Interstitial ordering on the pyrochlore lattice, with a hard core, V₃, V₃′ and V₄

The infinite pyrochlore lattice has sites (0,0,0), (1,1,0), (1,0,1), (0,1,1), repeated with periods (2,2,0), (2,0,2) and (0,2,2), with metric R² = x² + y² + z². Each site has an occupation n = 0 or 1, and H = Σ V nᵢnⱼ, counting each pair once, with couplings labelled by symmetry class. No two particles may form a pair of class 1 or 2. The particles model guest atoms in the octahedral sites of a spinel framework, ignoring any lower symmetry of the host.

class | R² | example | pairs per site
1 | 2 | (0,0,0) to (1,1,0) | 3
2 | 6 | (0,0,0) to (2,−1,1) | 6
3 | 8 | (0,0,0) to (−2,2,0), no site at its midpoint | 3
3′ | 8 | (0,0,0) to (2,2,0), a site at its midpoint | 3
4 | 10 | (0,0,0) to (−3,1,0) | 6

Bound the least energy per site E₀ at each filling θ from 0 to close packing, for (V₃, V₃′, V₄) = (6, −1, 1), (2, 1, 1), (20, 3, 14) and (8, 1, 5).

With spatial averages θ = ⟨n⟩ and P = ⟨nᵢnⱼ⟩, the energy per site is E = 3V₃P₃ + 3V₃′P₃′ + 6V₄P₄. An inequality that holds in every state of a small cluster can be averaged over all the cluster's symmetry images. That makes it a linear constraint on these moments in any configuration, periodic or not. Below, a, b, c, … are the values on a cluster's sites, in order, and brackets give the classes of their pairs. Coexisting domains of two structures attain the chord between their points (θ, E). Kanamori's method proves a chord to be E₀ by writing E minus the chord as a sum of nonnegative terms.

For (6, −1, 1), E = 18P₃ − 3P₃′ + 6P₄. A search of periodic cells suggests these structures, with moments (θ, P₃, P₃′, P₄):
I: the empty lattice; (0, 0, 0, 0); E = 0
II: particles only where 5x − 3y + z ≡ 0 mod 12 (12-site cell); (1/12, 0, 1/36, 0); E = −1/12
III: particles only at (0,0,0), (2,2,0), (−1,3,0), (1,5,0), (1,−2,3), (−1,0,3), (2,1,3), (0,3,3), with periods (4,4,0), (4,−4,0), (2,0,6) (48-site cell); (1/6, 0, 1/18, 1/12); E = 1/3
IV: particles only where x + y + z ≡ 0 mod 4 (4-site cell); (1/4, 1/4, 1/4, 0); E = 15/4

On the regular tetrahedron a (0,0,0), b (2,2,0), c (2,0,2), d (0,2,2) [bc, bd, cd in class 3; ab, ac, ad in 3′], the integer N = b+c+d−a has ⟨N⟩ = 2θ and ⟨N²⟩ = 4θ + 6P₃ − 6P₃′, so N(N−1) ≥ 0 gives L₁ = θ + 3P₃ − 3P₃′ ≥ 0.
Chord I–II is exact, as E + θ = L₁ + 15P₃ + 6P₄ ≥ 0.
On the 12-site cluster a (1,1,0), b (2,2,0), c (1,0,1), d (0,1,1), e (3,2,1), f (2,3,1), g (2,0,2), k (3,1,2), l (0,2,2), m (1,3,2), o (2,1,3), p (1,2,3) [42 pairs excluded; ak, am, bg, bl, ce, cp, df, do, ep, fo, gl, km in 3; ao, ap, bo, bp, cf, cm, de, dk, el, fg, gm, kl in 4], N = a+b+c+d+e+f+g+k+l+m+o+p has ⟨N⟩ = 12θ and ⟨N²⟩ = 12θ + 24P₃ + 24P₄, so (N−1)(N−2) ≥ 0 gives L₂ = 1 − 12θ + 12P₃ + 12P₄ ≥ 0.
Chord II–III is exact, as E − (5θ − 1/2) = L₁ + (1/2)L₂ + 9P₃ ≥ 0.
On the tetrahedron a (4,0,0), b (1,1,0), c (2,2,0), d (1,0,1) [bc, bd, cd excluded; ac in 3; ab, ad in 4], N = b+c+d−a has ⟨N⟩ = 2θ and ⟨N²⟩ = 4θ − 2P₃ − 4P₄, so N(N−1) ≥ 0 gives L₃ = θ − P₃ − 2P₄ ≥ 0.
On a (1,1,0), b (2,2,0), c (1,0,1), d (0,1,1), e (3,2,1), f (2,0,2), g (3,1,2) [ab, ac, ad, ae, af, bc, bd, be, bg, cd, cf, cg, df, ef, eg, fg excluded; ag, bf, ce in 3; de, dg in 4], N = a+b+c+d+e+f+g has ⟨N⟩ = 7θ and ⟨N²⟩ = 7θ + 6P₃ + 4P₄, so (N−1)(N−2) ≥ 0 gives L₄ = 1 − 7θ + 3P₃ + 2P₄ ≥ 0.
On the tetrahedron a (3,−1,0), b (0,0,0), c (0,1,1), d (1,−1,2) [bc, bd, cd excluded; ad in 3′; ab in 4; ac in a further class 5, with R² = 14], N = b+c+d−a has ⟨N⟩ = 2θ and ⟨N²⟩ = 4θ − 2P₃′ − 2P₄ − 2P₅, so N(N−1) ≥ 0 gives θ − P₃′ − P₄ − P₅ ≥ 0. On the tetrahedron a (0,0,0), b (−3,1,0), c (−3,0,1), d (0,2,2) [bc excluded; ad in 3′; ab, ac in 4; bd, cd in 5], N = b+c+d−a has ⟨N⟩ = 2θ and ⟨N²⟩ = 4θ − 2P₃′ − 4P₄ + 4P₅, so N(N−1) ≥ 0 gives θ − P₃′ − 2P₄ + 2P₅ ≥ 0. Adding these two with weights 2 and 1 cancels P₅ and leaves L₅ = 3θ − 3P₃′ − 4P₄ ≥ 0.
Chord III–IV is exact, as E − (41θ − 13/2) = (3/2)L₃ + (13/2)L₄ + L₅ ≥ 0.
Also 1/4 − θ = (3/4)L₃ + (1/4)L₄ + P₄, so IV is close-packed.

So at chemical potential μ the ground state has θ = 1/12 for −1 < μ < 5 and θ = 1/6 for 5 < μ < 41. A linear program at fixed θ also bounds E₀, starting from the range that the one-site moment leaves each term alone (Fréchet's inequalities). The table gives its bound at the θ of II, III and IV as larger clusters are admitted, and the worst gap there, relative to |E| = 15/4 of IV.

θ | 1/12 | 1/6 | 1/4 | gap
each term alone (Fréchet) | −1/4 | −1/2 | −3/4 | 120%
plus L on ≤ 4 sites | −1/12 | −1/6 | −1/4 | 107%
plus L on ≤ 7 sites | −1/12 | 1/3 | 15/4 | 0
plus L on ≤ 12 sites | −1/12 | 1/3 | 15/4 | 0

For (2, 1, 1), E = 6P₃ + 3P₃′ + 6P₄. The candidates are:
I: θ = 0, E = 0
V: particles only where 3x + z ≡ 1 mod 12 (24-site cell); (1/12, 0, 0, 0); E = 0
VI: particles only where 3x + z ≡ 1 mod 8 (16-site cell); (1/8, 1/24, 0, 0); E = 1/4
VII: particles only where 3y + z ≡ 0 mod 6 (12-site cell); (1/6, 1/18, 1/18, 1/36); E = 2/3
IV: θ = 1/4, E = 9/4

Chord I–V is exact, as E = 6P₃ + 3P₃′ + 6P₄ ≥ 0.
Chord V–VI is exact, as E − (6θ − 1/2) = (1/2)L₂ + 3P₃′ ≥ 0.
On a (2,1,−1), b (1,2,−1), c (0,0,0), d (1,1,0), e (2,2,0), f (3,3,0), g (2,−1,1), k (1,0,1), l (0,1,1), m (4,1,1), o (3,2,1), p (2,3,1), r (1,−1,2), s (2,0,2), t (3,1,2), u (4,2,2), v (3,0,3), w (2,1,3), add these lines, whose means follow the arrows:
  −(b + c + f + r + u + v) − 2(a + g + l + m + p + w) − 3(d + e + k + o + s + t) → −36θ
  2(dt + es + ko) + ag + am + gm + lp + lw + pw → 12P₃
  al + ap + bk + bo + ce + cs + df + dr + eu + ft + gl + gw + kv + mp + mw + ov + rt + su → 18P₃′
  as + at + dm + dw + eg + ew + go + km + kp + lo + lt + ps → 12P₄
Over 219 allowed states the least sum is −4, so L₆ = 2 − 18θ + 6P₃ + 9P₃′ + 6P₄ ≥ 0.
Chord VI–VII is exact, as E − (10θ − 1) = (1/3)L₂ + (1/3)L₆ ≥ 0.
On a (2,1,−1), b (1,2,−1), c (0,0,0), d (1,1,0), e (2,2,0), f (1,0,1), g (0,1,1) [ab, ac, ad, ae, af, bc, bd, be, bg, cd, cf, cg, de, df, dg, ef, eg, fg excluded; ag, bf, ce in 3′], N = a+b+c+d+e+f+g has ⟨N⟩ = 7θ and ⟨N²⟩ = 7θ + 6P₃′, so (N−1)(N−2) ≥ 0 gives L₇ = 1 − 7θ + 3P₃′ ≥ 0.
On a (1,1,0), b (2,2,0), c (1,0,1), d (0,1,1), e (3,2,1), f (2,3,1), g (2,0,2), k (3,1,2) [ab, ac, ad, ae, af, ag, bc, bd, be, bf, bk, cd, cg, ck, dg, ef, eg, ek, fk, gk excluded; ak, bg, ce, df in 3; cf, de, dk, fg in 4], N = a+b+c+d+e+f+g+k has ⟨N⟩ = 8θ and ⟨N²⟩ = 8θ + 8P₃ + 8P₄, so (N−1)(N−2) ≥ 0 gives L₈ = 1 − 8θ + 4P₃ + 4P₄ ≥ 0.
Chord VII–IV is exact, as E − (19θ − 5/2) = L₇ + (3/2)L₈ ≥ 0.
So θ = 1/12 for 0 < μ < 6, θ = 1/8 for 6 < μ < 10 and θ = 1/6 for 10 < μ < 19. At θ = 1/4 the linear program's bound, with Fréchet's inequalities always kept, drops from 9/4 to 11/6 without L₇. No other single L matters there.

For (20, 3, 14), E = 60P₃ + 9P₃′ + 84P₄. The candidates are:
I: θ = 0, E = 0
V: θ = 1/12, E = 0
VI: θ = 1/8, E = 5/2
VIII: particles only where 5x + 3y + z ≡ 2, 6 mod 12 (12-site cell); (1/6, 1/12, 1/9, 0); E = 6
IX: particles only at (1,1,0), (3,3,0), (3,1,2), with periods (4,0,0), (0,4,0), (0,0,4) (16-site cell); (3/16, 1/8, 1/8, 0); E = 69/8
IV: θ = 1/4, E = 69/4

Chord I–V is exact, as E = 60P₃ + 9P₃′ + 84P₄ ≥ 0.
Chord V–VI is exact, as E − (60θ − 5) = 5L₂ + 9P₃′ + 24P₄ ≥ 0.
On a (3,0,−1), b (2,1,−1), c (1,2,−1), d (3,−1,0), e (0,0,0), f (4,0,0), g (1,1,0), k (2,2,0), l (3,3,0), m (2,−1,1), o (1,0,1), p (0,1,1), r (4,1,1), s (3,2,1), t (2,3,1), u (1,−1,2), v (2,0,2), w (3,1,2), β (0,2,2), γ (1,3,2), ζ (2,1,3), η (1,2,3), add:
  −(d + γ) − 2(a + b + c + e + m + p + r + t + w + β + ζ) − 3(k + o + s + v) − 4g → −40θ
  2(bm + br + gw + kv + mr + os + pt + pζ + tζ) + ao + as + dg + gγ + kβ + vβ → 24P₃
  ac + co + cs + ek + ev + eβ → 6P₃′
  3(gr + gζ) + 2(av + bv + km + kζ + ms + or + ot + ps + sβ + tv) + ae + al + aw + bw + cβ + cγ + de + dk + oγ + pw + uβ + wβ → 38P₄
  cd + cm + cr + cv + es + et + eγ + eζ − (dζ + ft + fζ + ku + lo + mη + rγ + rη) → 0, in class 5
  cζ + er − (bη + fp) → 0, in a further class 7, with R² = 18
Over 667 allowed states the least sum is −4, so L₉ = 2 − 20θ + 12P₃ + 3P₃′ + 19P₄ ≥ 0.
Chord VI–VIII is exact, as E − (84θ − 8) = 2L₂ + 3L₉ + 3P₄ ≥ 0.
On a (0,0,0), b (1,1,0), c (2,2,0), d (2,−1,1), e (1,0,1), f (0,1,1), g (3,2,1), k (2,3,1), l (2,0,2), m (3,1,2), o (0,2,2), p (1,3,2), r (2,1,3), s (1,2,3), add:
  −(k + p) − 2(a + o + s) − 4(c + e + g + l + m + r) − 5(b + f) → −42θ
  4(bm + fr) + 3(cl + eg) + bp + co + es + fk + gs + lo → 20P₃
  ac + al + ao → 3P₃′
  4(br + fg + fm) + 3(cd + cr + dg) + 2bs + cs + go + mo → 26P₄
  ag + ak + am + ap + ar + as − 3(do + ds) → 0, in class 5
Over 83 allowed states the least sum is −5, so L₁₀ = 5 − 42θ + 20P₃ + 3P₃′ + 26P₄ ≥ 0.
Chord VIII–IX is exact, as E − (126θ − 15) = 3L₁₀ + 6P₄ ≥ 0.
On a (3,0,−1), b (2,1,−1), c (3,−1,0), d (0,0,0), e (1,1,0), f (2,2,0), g (2,−1,1), k (1,0,1) [ab, ac, ae, af, ag, bc, bd, be, bf, bk, cg, ck, de, dg, dk, ef, eg, ek, fk, gk excluded; ak, bg, ce in 3; df in 3′; ad, cd, cf, fg in 4], N = a+b+c+d+e+f+g+k has ⟨N⟩ = 8θ and ⟨N²⟩ = 8θ + 6P₃ + 2P₃′ + 8P₄, so (N−1)(N−2) ≥ 0 gives L₁₁ = 1 − 8θ + 3P₃ + P₃′ + 4P₄ ≥ 0.
Chord IX–IV is exact, as E − (138θ − 69/4) = (33/4)L₈ + 9L₁₁ + 15P₄ ≥ 0.
So θ = 1/12 for 0 < μ < 60, θ = 1/8 for 60 < μ < 84, θ = 1/6 for 84 < μ < 126 and θ = 3/16 for 126 < μ < 138.

For (8, 1, 5), E = 24P₃ + 3P₃′ + 30P₄. The candidates are:
I: θ = 0, E = 0
V: θ = 1/12, E = 0
VI: θ = 1/8, E = 1
VII: θ = 1/6, E = 7/3
IX: θ = 3/16, E = 27/8
IV: θ = 1/4, E = 27/4

Chord I–V is exact, as E = 24P₃ + 3P₃′ + 30P₄ ≥ 0.
Chord V–VI is exact, as E − (24θ − 2) = 2L₂ + 3P₃′ + 6P₄ ≥ 0.
On a cluster of 24 sites, optimized weights (not listed), checked on all 1,089 allowed states, give L₁₂ = 2 − 20θ + 12P₃ + 3P₃′ + 18P₄ ≥ 0.
Chord VI–VII is exact, as E − (32θ − 3) = L₂ + L₁₂ ≥ 0.
Chord VII–IX is exact, as E − (50θ − 6) = L₈ + L₁₀ ≥ 0.
Chord IX–IV is exact, as E − (54θ − 27/4) = (15/4)L₈ + 3L₁₁ + 3P₄ ≥ 0.
So θ = 1/12 for 0 < μ < 24, θ = 1/8 for 24 < μ < 32, θ = 1/6 for 32 < μ < 50 and θ = 3/16 for 50 < μ < 54.

The searches whose results were kept took 1 s, with candidate clusters and inequalities already listed.